A wire network of nine cells at flux 3/10 per square

· · · 1 ·
2 3 4 5 ·
2 3 4 4 6
7 8 4 · 6
· · 9 · ·

Equal digits mark the unit squares of one cell, and thin wires follow the cells' outlines. With f = 3/10 flux quanta per square, bound the lowest eigenvalue λ of (−i d/ds − a)², where a is the vector potential along a wire and junctions are Kirchhoff. In a superconductor, λ sets the Little–Parks shift of Tc.

Bounds are rounded outwards (lower ones down, upper ones up). Percentages come from the printed bounds.

From the picture's lower left corner, the junctions are at A(1, 4), B(2, 4), C(3, 4), D(4, 4), E(4, 3), F(0, 2), G(1, 2), H(2, 2), I(4, 2), J(1, 1), K(2, 1), L(3, 1). A ring of length P whose flux is δ from an integer costs at least (2πδ/P)². Share out each wire's kinetic energy among rings:

cells enclosed | wires | P | flux | level | share | share×level ≥
1 | CD CD′ | 4 | 3/10 | 9π²/400 | 1/6 | 0.0370
2 | AF AG FG | 6 | 3/5 | 4π²/225 | 1/3 | 0.0584
3 | AB AG BH GH | 6 | 3/5 | 4π²/225 | 1/3 | 0.0584
6 | EI EI′ | 6 | 3/5 | 4π²/225 | 1/3 | 0.0584
7 | FG FJ GJ | 4 | 3/10 | 9π²/400 | 1/6 | 0.0370
8 | GH GJ HK JK | 4 | 3/10 | 9π²/400 | 1/6 | 0.0370
9 | KL KL′ | 4 | 3/10 | 9π²/400 | 1/3 | 0.0740
1, 5 | CD′ CE DE | 6 | 3/5 | 4π²/225 | 1/3 | 0.0584
4, 5 | BC BH CD DE EI HK IL KL | 10 | 3/2 | π²/100 | 1/2 | 0.0493
4, 9 | BC BH CE EI HK IL KL′ | 12 | 3/2 | π²/144 | 1/6 | 0.0114
7, 8 | FG FJ GH HK JK | 6 | 3/5 | 4π²/225 | 1/6 | 0.0292
2, 3, 4, 6, 7, 8 | AB AF BC CE EI′ FJ IL JK KL | 18 | 18/5 | 4π²/2025 | 1/6 | 0.0032
1, 2, 3, 4, 5, 6, 7, 8, 9 | AB AF BC CD′ DE EI′ FJ IL JK KL′ | 22 | 9/2 | π²/484 | 1/6 | 0.0033

No wire's shares may exceed 1 in all, and each wire collects share×level from every ring through it. The phase θ is for later.

wire | cells beside it | ℓ | θ = 2πf∫x dy | share used | cost per probability
AB | 3 | 1 | 0 | 2/3 | 0.0584 + 0.0032 + 0.0033 = 0.0649
AF | 2 | 3 | 0 | 2/3 | 0.0584 + 0.0032 + 0.0033 = 0.0649
AG | 2, 3 | 2 | −6π/5 | 2/3 | 0.0584 + 0.0584 = 0.1168
BC | 4 | 1 | 0 | 1 | 0.0493 + 0.0114 + 0.0032 + 0.0033 = 0.0672
BH | 3, 4 | 2 | −12π/5 | 1 | 0.0584 + 0.0493 + 0.0114 = 0.1191
CD | 1, 5 | 1 | 0 | 2/3 | 0.0370 + 0.0493 = 0.0863
CD′ | 1 | 3 | −3π/5 | 2/3 | 0.0370 + 0.0584 + 0.0033 = 0.0987
CE | 4, 5 | 2 | −9π/5 | 2/3 | 0.0584 + 0.0114 + 0.0032 = 0.0730
DE | 5 | 1 | −12π/5 | 1 | 0.0584 + 0.0493 + 0.0033 = 0.1110
EI | 4, 6 | 1 | −12π/5 | 1 | 0.0584 + 0.0493 + 0.0114 = 0.1191
EI′ | 6 | 5 | −18π/5 | 2/3 | 0.0584 + 0.0032 + 0.0033 = 0.0649
FG | 2, 7 | 1 | 0 | 2/3 | 0.0584 + 0.0370 + 0.0292 = 0.1246
FJ | 7 | 2 | 0 | 2/3 | 0.0370 + 0.0292 + 0.0032 + 0.0033 = 0.0727
GH | 3, 8 | 1 | 0 | 2/3 | 0.0584 + 0.0370 + 0.0292 = 0.1246
GJ | 7, 8 | 1 | −3π/5 | 1/3 | 0.0370 + 0.0370 = 0.0740
HK | 4, 8 | 1 | −6π/5 | 1 | 0.0370 + 0.0493 + 0.0114 + 0.0292 = 0.1269
IL | 4 | 2 | −9π/5 | 1 | 0.0493 + 0.0114 + 0.0032 + 0.0033 = 0.0672
JK | 8 | 1 | 0 | 2/3 | 0.0370 + 0.0292 + 0.0032 + 0.0033 = 0.0727
KL | 4, 9 | 1 | 0 | 1 | 0.0740 + 0.0493 + 0.0032 = 0.1265
KL′ | 9 | 3 | 3π/5 | 2/3 | 0.0740 + 0.0114 + 0.0033 = 0.0887

The cheapest wire bounds the whole, so λ ≥ 0.0649, set by AB, AF and EI′. From above, London's trial state has constant modulus. If its phase winds (0, 1, 1, 1, 0, 1, 0, 0, 0) times around the cells, its loop currents 2πj obey Kirchhoff's equations, with lengths as resistances and winding − flux as the source:

4j₁ − j₅ = −3/10
6j₂ − 2j₃ − j₇ = 1 − 3/5
−2j₂ + 6j₃ − 2j₄ − j₈ = 1 − 3/5
−2j₃ + 10j₄ − 2j₅ − j₆ − j₈ − j₉ = 1 − 6/5
−j₁ − 2j₄ + 4j₅ = −3/10
−j₄ + 6j₆ = 1 − 3/5
−j₂ + 4j₇ − j₈ = −3/10
−j₃ − j₄ − j₇ + 4j₈ = −3/10
−j₄ + 4j₉ = −3/10

Thus j ≈ (−0.10588, 0.07401, 0.06157, −0.04410, −0.12352, 0.05932, −0.07910, −0.09041, −0.08603), and Σj×(right side) ≈ 0.23226. Times 4π², over the total length 35, this gives λ ≤ 0.2620. The windings (0, 1, 0, 2, 0, 1, 0, 0, 0) give the next-lowest value, 0.2956.

Solving on each wire gives an exact count. The levels below k² number Σ⌊kℓ/π⌋ plus the negative pivots of the Hermitian matrix with diagonal Σ cot kℓ and off-diagonals −Σexp(iθ)/sin kℓ.

Here every kℓ is below π, so only the pivots count.

k | pivots, A to L | count
0.459 | 2.98, 3.10, 3.37, 2.84, 2.34, 2.28, 4.59, 3.11, 1.02, 2.70, 3.21, 0.0021 | 0
0.4591 | 2.98, 3.10, 3.37, 2.84, 2.33, 2.28, 4.59, 3.11, 1.02, 2.70, 3.21, −0.0022 | 1

The count gives 0.210681 ≤ λ ≤ 0.210773. The rings reach 31% of that upper bound, and London's exceeds it by 24%.

The three methods at this and other fields:

flux f | rings' bound, best shares | λ | London's bound | windings
1/16 | 0.0225 | 0.0514 to 0.0515 | 0.0536 | (0, 0, 0, 0, 0, 0, 0, 0, 0)
1/8 | 0.0385 | 0.0806 to 0.0807 | 0.0942 | (0, 0, 0, 1, 0, 0, 0, 0, 0)
3/16 | 0.0537 | 0.131 to 0.132 | 0.167 | (0, 0, 1, 1, 0, 0, 0, 0, 0)
1/4 | 0.0649 | 0.205 to 0.206 | 0.239 | (0, 0, 1, 1, 0, 1, 0, 0, 0)
3/10 | 0.0696 | 0.210681 to 0.210773 | 0.262 | (0, 1, 1, 1, 0, 1, 0, 0, 0)
3/8 | 0.0529 | 0.167 to 0.168 | 0.277 | (0, 1, 1, 2, 0, 1, 0, 0, 0)
1/2 | 0.0316 | 0.121 to 0.122 | 0.300 | (0, 1, 1, 2, 1, 1, 1, 0, 0)